Making a bootstrap see the offset charge of a loop of three Josephson junctions

Superconducting islands 1 and 2 and the ground, 0, are joined by the junctions 1–0 (area 0.5), 1–2 (flux phase π) and 2–0. A junction of the default area, 1, has capacitance C and Josephson energy 1, in units of e²/2C. H = 4(n − g)ᵀc⁻¹(n − g) + V, where c is the capacitance matrix in units of C, nⱼ = −i ∂/∂φⱼ counts Cooper pairs, with no cut-off, the offset charges are g = (0.25, 0), and
  V = −0.5 cos φ₁ − cos φ₂ + cos(φ₁ − φ₂).
Bound the ground energy E₀.

Bounds, including those on the charging energy, ε and the shift, are rounded outwards (lower ones down, upper ones up). Gaps and percentages come from the printed numbers.

Here c = [1.5, −1; −1, 2], so the charging energy at g = 0 is 4n₁² + 4n₁n₂ + 3n₂². With the offsets it is 4n₁² + 4n₁n₂ + 3n₂² − 2n₁ − n₂ + 0.25. With uⱼ = exp(iφⱼ), n − g has the same commutators as n, so squares alone can't prove more than the ground energy at g = 0. But charges are integers, which makes each of these products P nonnegative:
  n₁(n₁ − 1), n₂(n₂ − 1), (n₁ + n₂)(n₁ + n₂ − 1), (n₁ − n₂)(n₁ − n₂ − 1)

Subtracting
  0.8n₁(n₁ − 1) + 0.8(n₁ + n₂)(n₁ + n₂ − 1)
leaves the charging energy 2.4n₁² + 2.4n₁n₂ + 2.2n₂² − 0.4n₁ − 0.2n₂ + 0.25, which is at least 0.2333 for all real n. Its offset can only raise the energy, so E₀ ≥ 0.2333 + min ε, where ε is the local energy of any exp F under 2.4n₁² + 2.4n₁n₂ + 2.2n₂² + V. Take
  F = 0.1 cos φ₁ + 0.31 cos φ₂ − 0.31 cos(φ₁ − φ₂)
  ∂₁F = −0.1 sin φ₁ + 0.31 sin(φ₁ − φ₂)
  ∂₂F = −0.31 sin φ₂ − 0.31 sin(φ₁ − φ₂)
  ε = −0.22342 − 0.1639 cos φ₁ − 0.2808 cos φ₂ + 0.012 cos 2φ₁ + 0.0372 cos(φ₁ + φ₂) + 0.2808 cos(φ₁ − φ₂) + 0.10571 cos 2φ₂ − 0.0372 cos(2φ₁ − φ₂) − 0.0961 cos(φ₁ − 2φ₂) + 0.10571 cos(2φ₁ − 2φ₂)
A sum of squares proves ε ≥ −0.55, so E₀ ≥ −0.3167. With more harmonics,
  F = 0.11 cos φ₁ + 0.37 cos φ₂ − 0.37 cos(φ₁ − φ₂) − 0.01 cos 2φ₂ + 0.01 cos(φ₁ − 2φ₂) − 0.01 cos(2φ₁ − 2φ₂)
  ε = −0.3169 − 0.09782 cos φ₁ − 0.10904 cos φ₂ + 0.01412 cos 2φ₁ + 0.04144 cos(φ₁ + φ₂) + 0.10904 cos(φ₁ − φ₂) + 0.06259 cos 2φ₂ − 0.04144 cos(2φ₁ − φ₂) − 0.00264 cos(φ₁ + 2φ₂) − 0.06762 cos(φ₁ − 2φ₂) − 0.01628 cos 3φ₂ + 0.06259 cos(2φ₁ − 2φ₂) + 0.01924 cos(φ₁ − 3φ₂) + 0.00044 cos 4φ₂ − 0.00264 cos(3φ₁ − 2φ₂) − 0.01924 cos(2φ₁ − 3φ₂) − 0.00064 cos(φ₁ − 4φ₂) + 0.01628 cos(3φ₁ − 3φ₂) + 0.00072 cos(2φ₁ − 4φ₂) − 0.00064 cos(3φ₁ − 4φ₂) + 0.00044 cos(4φ₁ − 4φ₂)
Now ε ≥ −0.46, so E₀ ≥ −0.2267. On the charge states (−1, 1), (0, −1), (0, 0), (0, 1), (1, −1),
  H = [4.25, 0, 0.5, −0.25, 0; 0, 4.25, −0.5, 0, −0.25; 0.5, −0.5, 0.25, −0.5, 0.5; −0.25, 0, −0.5, 2.25, 0; 0, −0.25, 0.5, 0, 2.25],
and the vector (−0.1, 0.1, 1, 0.21, −0.21) gives E₀ ≤ −0.059.

Level L imposes ⟨O†O⟩ ≥ 0 on products of up to L of V's exponentials, or up to L − 1 and one charge, and ⟨O†PO⟩ ≥ 0 on products of up to L − 1. The duals are checked exactly. The gap is the distance to the best upper bound, relative to the shift E₀(g) − E₀(0) ≈ 0.223.

L | free moments | lower bound without P | with P | gap | seconds
1 | 20 | −0.46 | −0.31 | 1.1 | 0.04
2 | 98 | −0.2979 | −0.0772 | 0.027 | 0.4
3 | 248 | −0.294678 | −0.071346 | 3.9×10⁻⁴ | 9

A trial state with all |nⱼ| ≤ 15 gives E₀ ≤ −0.071260. At g = 0, the last bound without P and a similar trial state put E₀(0) in [−0.294678, −0.294635], so the shift lies in [0.223289, 0.223418]. At level 2 the heaviest term with P is about 0.92 O†PO, with P = (n₁ + n₂)(n₁ + n₂ − 1) and O ≈ 1 − 0.1u₂⁻¹ − 0.1u₁⁻¹u₂, rounded to tenths and without any smaller terms.

kept at level 2 (selected cases) | lower bound | part of the full gain
no P | −0.2979 | 0%
only ⟨P⟩ ≥ 0 | −0.1434 | 70.0%
only single islands' P | −0.1064 | 86.8%
only P = n₁(n₁ − 1) | −0.1583 | 63.3%
only P = n₂(n₂ − 1) | −0.2979 | 0%
only P = (n₁ + n₂)(n₁ + n₂ − 1) | −0.1583 | 63.3%
everything | −0.0772 | 100%

The last optimum without P has ⟨n⟩ = g, and its least ⟨P⟩ is ⟨(n₁ + n₂)(n₁ + n₂ − 1)⟩ = −0.15, which no integer charge allows.

As the first offset varies:

g₁ | E₀, from level 2 and a trial state
0 | [−0.2979, −0.2946]
0.1 | [−0.2630, −0.2586]
0.2 | [−0.1565, −0.1511]
0.3 | [0.0191, 0.0256]
0.4 | [0.2580, 0.2662]